Ground-state bootstrap of a ring of quartic oscillators with one diagonal

On the whole of ℝ⁴, with ħ = 1, H = ½(p_x² + p_y² + p_z² + p_w²) + V and
  V = (x² + y² + z² + w²) + (x⁴ + y⁴ + z⁴ + w⁴) + (x²w² + x²y² + x²z² + y²z² + z²w²).
Bound the ground energy E₀ on both sides.

Bounds, including derived ones, are rounded outwards (lower ones down, upper ones up). Widths, growth factors and percentages come from the printed numbers, and keep two significant digits.

Expanded, V = x⁴ + x²y² + x²z² + x²w² + y⁴ + y²z² + z⁴ + z²w² + w⁴ + x² + y² + z² + w². The ground state is invariant under w → −w, z → −z, y → −y, x → −x, (y, w) → (w, y) and (x, z) → (z, x). The partial derivatives of V are
  V_x = 4x³ + 2xy² + 2xz² + 2xw² + 2x
  V_y = 2x²y + 4y³ + 2yz² + 2y
  V_z = 2x²z + 2y²z + 4z³ + 2zw² + 2z
  V_w = 2x²w + 2z²w + 4w³ + 2w
Stationarity, ⟨[H, O]⟩ = 0, gives
  O = xp_x: ⟨p_x²⟩ = 4⟨x⁴⟩ + 2⟨x²y²⟩ + 2⟨x²z²⟩ + 2⟨x²w²⟩ + 2⟨x²⟩
  O = yp_y: ⟨p_y²⟩ = 2⟨x²y²⟩ + 4⟨y⁴⟩ + 2⟨y²z²⟩ + 2⟨y²⟩
So E₀ = ⟨ε⟩, with ε = 3x⁴ + 3x²y² + 3x²z² + 3x²w² + 3y⁴ + 3y²z² + 3z⁴ + 3z²w² + 3w⁴ + 2x² + 2y² + 2z² + 2w².

Every state has ⟨O†O⟩ ≥ 0, and the ground state also has ⟨O†[H, O]⟩ ≥ 0, as O cannot lower its energy. For O = ∂_x + W, with a polynomial W, these are ⟨P⟩ ≥ 0 and ⟨N⟩ ≥ 0, where
  P = xV_x + W² − W_x, N = ½V_xx − 2WV_x + 0.5|∇W|², and likewise in the other variables.

From below:
  O = ∂_x + 2.1x: P₁ = 4x⁴ + 2x²y² + 2x²z² + 2x²w² + 6.41x² − 2.1
  O = ∂_y + 2y: P₂ = 2x²y² + 4y⁴ + 2y²z² + 6y² − 2
  O = ∂_z + 2.1z: P₃ = 2x²z² + 2y²z² + 4z⁴ + 2z²w² + 6.41z² − 2.1
  O = ∂_w + 2w: P₄ = 2x²w² + 2z²w² + 4w⁴ + 6w² − 2
  ε − 0.5P₁ − 0.5P₂ − 0.5P₃ − 0.5P₄ = x⁴ + x²y² + x²z² + x²w² + y⁴ + y²z² + z⁴ + z²w² + w⁴ − 1.205x² − y² − 1.205z² − w² + 4.1
This equals 3.54 + vᵀGv, where the positive pivots of G's Gaussian elimination show that it is a sum of squares:
  v = (w², z², y², x², 1), G = [1, 0.5, 0, 0.5, −0.5; 0.5, 1, 0.5, 0.5, −0.6025; 0, 0.5, 1, 0.5, −0.5; 0.5, 0.5, 0.5, 1, −0.6025; −0.5, −0.6025, −0.5, −0.6025, 0.56], pivots ≈ 1.0, 0.75, 0.67, 0.50, 0.018
Hence E₀ ≥ 3.54.

From above:
  O = ∂_x + 2.7x: N₅ = −21.6x⁴ − 10.8x²y² − 10.8x²z² − 10.8x²w² − 4.8x² + y² + z² + w² + 4.645
  O = ∂_y + 2.6y: N₆ = −10.4x²y² − 20.8y⁴ − 10.4y²z² + x² − 4.4y² + z² + 4.38
  O = ∂_z + 2.7z: N₇ = −10.8x²z² − 10.8y²z² − 21.6z⁴ − 10.8z²w² + x² + y² − 4.8z² + w² + 4.645
  O = ∂_w + 2.6w: N₈ = −10.4x²w² − 10.4z²w² − 20.8w⁴ + x² + z² − 4.4w² + 4.38
  −ε − 0.2N₅ − 0.2N₆ − 0.2N₇ − 0.2N₈ = 1.32x⁴ + 1.24x²y² + 1.32x²z² + 1.24x²w² + 1.16y⁴ + 1.24y²z² + 1.32z⁴ + 1.24z²w² + 1.16w⁴ − 1.64x² − 1.52y² − 1.64z² − 1.52w² − 3.61
This equals −4.63 + vᵀGv:
  v = (w², z², y², x², 1), G = [1.16, 0.62, 0, 0.62, −0.76; 0.62, 1.32, 0.62, 0.66, −0.82; 0, 0.62, 1.16, 0.62, −0.76; 0.62, 0.66, 0.62, 1.32, −0.82; −0.76, −0.82, −0.76, −0.82, 1.02], pivots ≈ 1.2, 0.99, 0.77, 0.66, 0.024
Hence E₀ ≤ 4.63.

Give weight 1 to x, y, z and w and weight 2 to each momentum. Both conditions, for all O up to a total weight, and stationarity, for products of two such O, form a semidefinite program in the moments. Its least and greatest ⟨H⟩ bound E₀, and its duals are checked exactly. The width between the bounds is relative to the zero-point energy, E₀ − min V ≈ 3.95.

constraints | free moments | lower | upper | width | seconds
⟨V⟩ with position moments only | 7 | 0 | none | — | 0.05
weight 2, without ⟨O†[H, O]⟩ ≥ 0 | 7 | 3.55 | none | — | 0.08
weight 2 (19 operators) | 7 | 3.55 | 4.51 | 0.24 | 0.07
weight 3 (55 operators) | 18 | 3.9484 | 3.981 | 0.0083 | 0.4
weight 4 (140 operators) | 39 | 3.9501790 | 3.95043 | 6.4×10⁻⁵ | 1
weight 5 (316 operators) | 79 | 3.95018563 | 3.95018577 | 3.5×10⁻⁸ | 3

Trial states give E₀ ≤ 3.9535 (Hartree product) and E₀ ≤ 3.95018568 (15 oscillator states a variable). The bootstrap's upper bound passes the first at weight 4.

With constraints left out at weight 4, each bound's distance from the opposite end of the best interval, [3.95018563, 3.95018568], grows by the factor in brackets:

restriction | lower | upper
no O above weight 2 mixes variables | 3.932 (×2700) | 3.987 (×150)
no O above weight 2 mixes three variables | 3.9501778 (×1.2) | 3.95046 (×1.1)
⟨O†O⟩ only without momenta | 3.41 (×81000) | 3.988 (×150)
⟨O†O⟩ only to weight 3 | 3.9486 (×240) | 3.9552 (×21)
no O of weight 4 acts on y or w | 3.9491 (×160) | 3.970 (×81)

The same constraints bound other means. The further columns are uncertified.

mean of | certified at weight 4 | a loose optimum at weight 2, without ⟨O†[H, O]⟩ ≥ 0 | Hartree product state
x² | [0.21082, 0.21092] | 0.24 | 0.21
y² | [0.21808, 0.21820] | 0.25 | 0.22
x²y² | [0.04468, 0.04477] | 0.060 | 0.046
y²w² | [0.04760, 0.04772] | 0.063 | 0.047
x⁴ | [0.12646, 0.12660] | 0.056 | 0.13
p_x² | [1.19323, 1.19342] | 1.05 | 1.19

The covariance of x² and y² is in [−0.00135, −0.00120], so they are anticorrelated. The variance of x is at least 0.21, so the dipole sum rule makes its polarizability at least 4 × 0.21² ≥ 0.176. A Gaussian with variances 0.21, 0.21, 0.21 and 0.21 gives E₀ ≤ 3.9707, above the best upper bound by 0.52% of the zero-point energy.